Moment hierarchy for the spin-1 Heisenberg model on the Pt₃O₄ net

Spins 1 sit on the infinite Pt₃O₄ net (four- and three-coordinated sites). Its 3D cell has 14 sites (A1 to A6, B1 to B8), and B2(0,1,0) is B2 shifted by (0,1,0) cells. Each cell's 24 bonds are equivalent, with J = 1: A1–B1, A1–B2, A1–B3, A1–B4, A2–B2(0,1,0), A2–B3, A2–B6, A2–B8(0,1,0), A3–B1(0,−1,0), A3–B4, A3–B5, A3–B7, A4–B5, A4–B6, A4–B7(0,1,0), A4–B8, A5–B2, A5–B4(0,0,1), A5–B5(1,0,1), A5–B8(1,0,0), A6–B1, A6–B3(0,0,−1), A6–B6(1,0,−1), A6–B7(1,1,0).
H = Σ J Sᵢ·Sⱼ counts each bond once, with ħ = 1. Bound the ground-state energy per site, e.

Bounds and proved ranges are rounded outwards (lower ends down, upper ends up). Gaps and percentages come from the printed numbers.

Let c be the mean of ⟨S·S⟩ over the bonds. Then e = (12/7)c. Squares give a first bound. Their four-spin terms cancel by S×S = iS, and an unbonded pair is given its extreme S·S.
Let S be A1's spin, and L the sum over B1, B2, B3, B4. For U = −5S − L + iS×L and V = 5 + S·L,
  0 ≤ U†·U + V² = 75 + 27S·L + 3L².
On average S·L = 4c and L² ≤ 20, so 108c ≥ −135.
Multiplying by 1/63 gives e ≥ −2.1429.

Any state bounds e from above. These repeat a unit along the given cell vectors, perhaps with commuting or disjoint gates on top, so that interval arithmetic can evaluate them on the infinite lattice.
optimized unit | repeated by | e ≤
14 unentangled spins | (1,0,0) (0,1,0) (0,0,1) | −1.7142
14 spins with 24 commuting gates exp(−iθSᶻSᶻ), one a bond, in local axes | (1,0,0) (0,1,0) (0,0,1) | −1.9758
one 10-site and two 9-site clusters | (1,0,0) (0,1,1) (0,1,−1) | −1.8715
one 10-site and two 9-site clusters joined by seven 3-site and three 2-site gates | (1,0,0) (0,1,1) (0,1,−1) | −1.9718

The matrix ⟨P†Q⟩ over any list of operators is positive semidefinite in every state. A ground state averaged over symmetries keeps its energy, so entries can be equated under translations and 48 point operations, and many vanish or coincide by spin symmetries and time reversal. Optimizing over the remaining entries, or moments, is a semidefinite program, whose dual certificate is verified in interval arithmetic. Lists are centred on A1 and B1, with 1 included, and reach is the sum of an operator's sites' distances from the centre, in bonds. For example, with A1, B1, B2 as sites 0 to 2, the matrix's real part, summed over components, includes
P \ Q | S₀ | S₁ | S₂ | iS₀×S₁ | iS₀×S₂
S₀ | 2 | c | c | −c | −c
S₁ | c | 2 | ⟨S₁·S₂⟩ | c | 0
S₂ | c | ⟨S₁·S₂⟩ | 2 | 0 | c
iS₀×S₁ | −c | c | 0 | 4 − c − ⟨(S₀·S₁)²⟩ | 2⟨S₁·S₂⟩ − Re⟨(S₀·S₁)(S₀·S₂)⟩
iS₀×S₂ | −c | 0 | c | 2⟨S₁·S₂⟩ − Re⟨(S₀·S₁)(S₀·S₂)⟩ | 4 − c − ⟨(S₀·S₂)²⟩

rung | operators added (how many at each centre) | moments | e ≥ | relative gap to −1.9758 | seconds
1 | Sᵢ to reach 1 (5+4) | 4 | −3.4286 | 74% | <0.1
2 | Sᵢ to reach 5 (139+121) | 177 | −3.4286 | 74% | 0.3
3 | Sᵢ·Sⱼ on bonds to reach 5 (36+30) | 245 | −3.4286 | 74% | 0.3
4 | Sᵢ×Sⱼ on bonds to reach 5 (36+30) | 373 | −2.1016 | 6.4% | 0.9
5 | rank-2 SᵢSⱼ on bonds to reach 5 (36+30) | 373 | −2.1016 | 6.4% | 0.9
6 | products of spins two steps apart to reach 2 (42+36) | 621 | −2.0565 | 4.1% | 0.9
7 | three-spin products to reach 3 (56+48) | 1365 | −2.0448 | 3.5% | 3
8 | Sᵢ to reach 6 (213+219); Sᵢ·Sⱼ on bonds to reach 7 (84+84); Sᵢ×Sⱼ on bonds to reach 9 (172+147); rank-2 SᵢSⱼ on bonds to reach 7 (84+84); products of spins two steps apart to reach 4 (126+117); three-spin products to reach 5 (72+84) | 4379 | −2.0377 | 3.1% | 63
Rank 2 is the symmetric traceless part of the tensor product, and pairs two steps apart get all three products. Three-spin products live on connected triples, as Sᵢ(Sⱼ·Sₖ) and Sᵢ·(Sⱼ×Sₖ). The levels of a four-arm star require 4c ≥ −5, but rungs 1, 2 and 3 have −8.000, −8.000 and −8.000. Rung 4 has −4.904.

Starting from rung 7's −2.0448, each group of operators is either dropped or extended by one shell, and the extensions' gains were used to choose rung 8:
operators | e ≥ if dropped | next reach (how many) | moments | e ≥ if extended
Sᵢ | −2.1070 | 6 (213+219) | 1883 | −2.0442
Sᵢ·Sⱼ on bonds | −2.0518 | 7 (84+84) | 1551 | −2.0448
Sᵢ×Sⱼ on bonds | −2.1143 | 7 (84+84) | 1736 | −2.0419
rank-2 SᵢSⱼ on bonds | −2.0448 | 7 (84+84) | 1922 | −2.0448
products of spins two steps apart | −2.0534 | 4 (126+117) | 1981 | −2.0423
three-spin products | −2.0565 | 5 (72+84) | 1751 | −2.0430
Dropping Sᵢ×Sⱼ on bonds costs most, 0.0695 or 101% of that rung's gap. Of the extensions that were run, that of Sᵢ×Sⱼ on bonds gains most, 0.0029 or 4.2% of that rung's gap.

Rung 8 raises the −2.1429 worked out above to −2.0377, with a separate certificate that isn't printed. So −2.0377 ≤ e ≤ −1.9758, which is 0.2616 to 0.3235 below the unentangled state's −1.7142. Quantum Monte Carlo on 896 sites at temperature 1/20 gives an uncertified −2.0166 ± 0.0003, 34% of the way from the lower bound to the upper. Minimizing and maximizing a mean under rung 7 and e ≤ −1.9758 bounds it too.
symmetry-averaged mean | rung 8, uncertified | proved range
S·S on A1–A2 (2 steps) | 0.823 | 0.586 to 0.961
S·S on A1–B5 (3 steps) | −0.814 | −1.027 to −0.447
S·S on A1–B1(0,−1,0) (3 steps) | −0.813 | −1.034 to −0.447 (valid, but the solve stopped short)
S·S on A1–A4 (4 steps) | 0.783 | ≥ 0.197
S·S on A1–A2(1,0,0) (4 steps) | 0.760 | ≥ 0.204